An electron and a repulsive charge in a disc with a magnetic field and a Robin wall: local-energy bounds

In effective atomic units, H = ½(−i∇ + A)² + 1/r acts in the 2D continuum region r < 3, with ∂ψ/∂r = −ψ at r = 3. The vector potential A_φ = 0.25r describes a uniform field B = 0.5. States go as e^(imφ). Bound E, the lowest level with m = 1, from both sides. Levels are counted within that sector.

Bounds, including intermediate ones, are rounded outwards (lower ones down, upper ones up). Gaps and shortfalls come from the printed numbers.

Here ½(m/r + A_φ)² = 0.5/r² + 0.25 + 0.03125r². Since 1/r + 0.25 + 0.03125r² ≥ 0.844, and the lowest level without it is at least 0.4833, E ≥ 1.327.

Put r = 3x and write the radial function as r f(x). On 0 < x < 1,
  Hf = [−16x f″ − 48f′ + (96 + 72x + 81x³)f]/(288x).
The boundary condition is f′(1) = −4f(1). If f > 0 inside, E lies between the extremes of the local energy e = Hf/f (Barta). For e to stay finite, f needs f′(0) = 2f(0) (the cusp).

Degree 2 allows:
  f = 3 + 6x − 7x²,
  f′ = 6 − 14x,
  f″ = −14,
  288x·Hf = 1688x − 240x² − 261x³ + 486x⁴ − 567x⁵,
  e = (1688 − 240x − 261x² + 486x³ − 567x⁴)/(864 + 1728x − 2016x²).
Expand both polynomials in x^j(1 − x)^(4 − j):
j | numerator | denominator | ratio
0 | 1688 | 864 | 1.954
1 | 6512 | 5184 | 1.256
2 | 9147 | 8352 | 1.095
3 | 5996 | 4608 | 1.301
4 | 1106 | 576 | 1.920
The denominators are positive, so f has no other zero and e is a weighted mean of the ratios. Rows 2 and 0 prove 1.095 ≤ E ≤ 1.954.

Degree 8 does better:
  f = 17 + 34x − 19x² − 54x³ + 4x⁴ + 44x⁵ − 7x⁶ − 16x⁷ + 6x⁸,
  f′ = 34 − 38x − 162x² + 16x³ + 220x⁴ − 42x⁵ − 112x⁶ + 48x⁷,
  f″ = −38 − 324x + 48x² + 880x³ − 210x⁴ − 672x⁵ + 336x⁶,
  288x·Hf = 6920x + 13584x² − 6711x³ − 25390x⁴ + 8349x⁵ + 14250x⁶ − 9396x⁷ + 2988x⁸ − 135x⁹ − 1296x¹⁰ + 486x¹¹,
  e = (6920 + 13584x − 6711x² − 25390x³ + 8349x⁴ + 14250x⁵ − 9396x⁶ + 2988x⁷ − 135x⁸ − 1296x⁹ + 486x¹⁰)/(4896 + 9792x − 5472x² − 15552x³ + 1152x⁴ + 12672x⁵ − 2016x⁶ − 4608x⁷ + 1728x⁸).
Expand both polynomials in x^j(1 − x)^(10 − j):
j | numerator | denominator | ratio
0 | 6920 | 4896 | 1.41340
1 | 82784 | 58752 | 1.40904
2 | 426945 | 302976 | 1.40917
3 | 1240346 | 880704 | 1.40836
4 | 2236967 | 1589760 | 1.40711
5 | 2610762 | 1854144 | 1.40807
6 | 1993453 | 1413216 | 1.41058
7 | 981874 | 696384 | 1.40996
8 | 299514 | 212832 | 1.40728
9 | 51196 | 36288 | 1.41082
10 | 3649 | 2592 | 1.40779
Rows 4 and 0, rounded outwards, prove 1.40710 ≤ E ≤ 1.41340.

The next level in the sector is Δ ≈ 1.61 higher. Polynomials fitted to flatten e about a numerical solution's energy, checked exactly, give:
degree | lower | upper | gap/Δ | seconds
4 | 1.363 | 1.447 | 0.052 | 0.008
6 | 1.4054 | 1.4123 | 0.0043 | 0.01
8 | 1.40883 | 1.40909 | 1.6e-4 | 0.01
10 | 1.4089608 | 1.4089674 | 4.1e-6 | 0.02
13 | 1.4089641127 | 1.4089641199 | 4.5e-9 | 0.02

At E ≈ 1.409 the eigenfunction's series begins 1 + 2x − 1.11x² − 3.22x³ + 0.368x⁴ + 2.27x⁵, and f/17 begins 1 + 2x − 1.12x² − 3.18x³ + 0.235x⁴ + 2.59x⁵. The printed f of degree 8 has ⟨r⟩ ≈ 2.119, against 2.119 for the eigenfunction (both uncertified). Its bounds are 0.0039 Δ apart, while its mean energy is only 1.2e-8 Δ above E (from unrounded values). The comparison bound falls short of the best upper bound by 0.051 Δ (potential's minimum).

Local-energy bounds on the lowest level at five values of m:
m | lower | upper
1 | 1.4089 | 1.4090
0 | 0.9820 | 0.9821
−1 | 0.9089 | 0.9090
−2 | 1.0485 | 1.0486
−3 | 1.3344 | 1.3345
So E lies above the lowest levels of m = 0, −1, −2 and −3.